Adding strictly correlated dipoles to 5 sites of a triangular lattice

A finite lattice model has any number of dipoles, at most one per site. Along two unit vectors at 60°, the sites are A (2,0), B (3,0), C (0,2), D (1,2), E (2,2). The dipolar pair energy 400/r³ is rounded to w = 400, 77, 50, 22 at squared distances r² = 1, 3, 4, 7. For 0 ≤ x ≤ 0.6 the mean occupations are ρ = A 0.8, B 0.3 + x, C 0.75, D x, E 0.4 + x. A plan is a mixture of configurations (lists of occupied sites) with these means, and V(x) is the least mean repulsion of any plan.

The pair energies are
    B  C   D   E
A 400 50  77  50
B     22  50  77
C        400  50
D            400

Lower bounds. For a potential u on the sites, let c be the least of repulsion minus summed u over the 32 configurations. Averaging over a plan gives V(x) ≥ c + Σ u_i ρ_i(x), a line of slope u_B + u_D + u_E. Each u below is optimal at the stated x, and a configuration that attains c is in brackets.
1. At x = 0, u = (450, 422, 100, 127, 100) has c = 472 − 972 = −500 (ABC) and Σuρ = 601.6 + 649x, so V ≥ 101.6 + 649x.
2. At x = 0.6, u = (577, 549, 522, 927, 577) has c = 1576 − 3152 = −1576 (ABCDE) and Σuρ = 1248.6 + 2053x, so V ≥ −327.4 + 2053x.
3. Lines 1 and 2 cross at x ≈ 0.31, where u = (500, 499, 445, 822, 499) has c = 649 − 1943 = −1294 (ABCE) and Σuρ = 1083.05 + 1820x, so V ≥ −210.95 + 1820x.
4. Lines 1 and 3 cross at x ≈ 0.27, where u = (500, 499, 445, 500, 177) has c = 649 − 1621 = −972 (ABCE) and Σuρ = 954.25 + 1176x, so V ≥ −17.75 + 1176x.
5. Lines 2 and 3 cross at x ≈ 0.50, where u = (527, 527, 472, 877, 527) has c = 999 − 2403 = −1404 (ABCD) and Σuρ = 1144.5 + 1931x, so V ≥ −259.5 + 1931x.
6. Lines 1 and 4 cross at x ≈ 0.23, where u = (477, 476, 100, 155, 154) has c = 472 − 1053 = −581 (ABC) and Σuρ = 661 + 785x, so V ≥ 80 + 785x.
7. Lines 3 and 5 cross at x ≈ 0.44, where u = (500, 499, 473, 850, 527) has c = 649 − 1999 = −1350 (ABCE) and Σuρ = 1115.25 + 1876x, so V ≥ −234.75 + 1876x.
8. Lines 2 and 5 cross at x ≈ 0.56, where u = (555, 527, 500, 905, 555) has c = 999 − 2487 = −1488 (ABCD) and Σuρ = 1199.1 + 1987x, so V ≥ −288.9 + 1987x.
9. Lines 1 and 6 cross at x ≈ 0.16, where u = (450, 449, 100, 128, 127) has c = 472 − 999 = −527 (ABC) and Σuρ = 620.5 + 704x, so V ≥ 93.5 + 704x.
10. Lines 1 and 9 cross at x ≈ 0.15, where u = (450, 423, 100, 128, 101) has c = 472 − 973 = −501 (ABC) and Σuρ = 602.3 + 652x, so V ≥ 101.3 + 652x.

Upper bounds. At both ends, and wherever the highest line changes, a plan attains it:
x = 0: 0.3 AC + 0.25 AE + 0.2 BC + 0.15 ACE + 0.1 ABC costs 0.3·50 + 0.25·50 + 0.2·22 + 0.15·150 + 0.1·472 = 101.6.
Lines 1 and 10, x = 0.3/3 = 0.1: 0.35 ACE + 0.2 ABC + 0.2 BC + 0.15 AE + 0.1 AD costs 0.35·150 + 0.2·472 + 0.2·22 + 0.15·50 + 0.1·77 = 166.5.
Lines 10 and 9, x = 7.8/52 = 0.15: 0.45 ACE + 0.25 ABC + 0.15 BD + 0.1 AE + 0.05 BC costs 0.45·150 + 0.25·472 + 0.15·50 + 0.1·50 + 0.05·22 = 199.1.
Lines 9 and 6, x = 13.5/81 = 1/6: 0.45 ACE + 4/15 ABC + 1/6 BD + 1/12 AE + 1/30 BCE costs 0.45·150 + (4/15)·472 + (1/6)·50 + (1/12)·50 + (1/30)·149 = 1265/6.
Lines 6 and 4, x = 97.75/391 = 0.25: 0.45 ACE + 0.25 ABD + 0.2 BCE + 0.1 ABC costs 0.45·150 + 0.25·527 + 0.2·149 + 0.1·472 = 276.25.
Lines 4 and 3, x = 193.2/644 = 0.3: 0.4 ACE + 0.25 ABD + 0.15 ABCE + 0.15 BCE + 0.05 BCD costs 0.4·150 + 0.25·527 + 0.15·649 + 0.15·149 + 0.05·472 = 335.05.
Lines 3 and 7, x = 23.8/56 = 0.425: 0.525 ABCE + 0.25 ADE + 0.175 BCD + 0.025 ACE + 0.025 BCE costs 0.525·649 + 0.25·527 + 0.175·472 + 0.025·150 + 0.025·149 = 562.55.
Lines 7 and 5, x = 24.75/55 = 0.45: 0.55 ABCE + 0.25 ADE + 0.15 BCD + 0.05 BCDE costs 0.55·649 + 0.25·527 + 0.15·472 + 0.05·999 = 609.45.
Lines 5 and 8, x = 29.4/56 = 0.525: 0.475 ABCE + 0.2 BCDE + 0.175 ADE + 0.075 ABCD + 0.075 ABDE costs 0.475·649 + 0.2·999 + 0.175·527 + 0.075·999 + 0.075·1054 = 754.275.
Lines 8 and 2, x = 38.5/66 = 7/12: 5/12 ABCE + 0.25 ABDE + 0.2 BCDE + 7/60 ACDE + 1/60 ABCD costs (5/12)·649 + 0.25·1054 + 0.2·999 + (7/60)·1027 + (1/60)·999 = 52211/60.
x = 0.6: 0.4 ABCE + 0.25 ABDE + 0.2 BCDE + 0.1 ACDE + 0.05 ABCDE costs 0.4·649 + 0.25·1054 + 0.2·999 + 0.1·1027 + 0.05·1576 = 904.4.
Mixing neighbouring plans attains it in between, so V is exact throughout. Its greatest sag below its end-to-end chord is 167.95, and relative to that the largest gap was 27% with 2 lines, 13% with 3, 5.5% with 4 or 5, 1.1% with 6 or 7, 0.38% with 8 and 0.084% with 9.

At a kink two potentials are optimal, so their difference stops a combination of counts n from fluctuating:
x | slope | in every optimal plan
0.1 | 649 → 652 | n(BDE) = 1
0.15 | 652 → 704 | n(BE) = 1
1/6 | 704 → 785 | n(ABDE) = 2
0.25 | 785 → 1176 | 15n(CD) + n(ABE) = 17
0.3 | 1176 → 1820 | n(DE) = 1
0.425 | 1820 → 1876 | n(CDE) = 2
0.45 | 1876 → 1931 | 28n(B) + 27n(AD) − n(C) = 54, and also n(ABD) = 2
0.525 | 1931 → 1987 | n(ACDE) = 3
7/12 | 1987 → 2053 | n(ABCDE) = 4
For any bias b between 1176 and 1820, V(x) − bx is least at x = 0.3. Of the slope's overall rise of 1404, the kinks where the total number is sharp carry 391 at x = 0.25 (three dipoles) and 66 at x = 7/12 (four dipoles).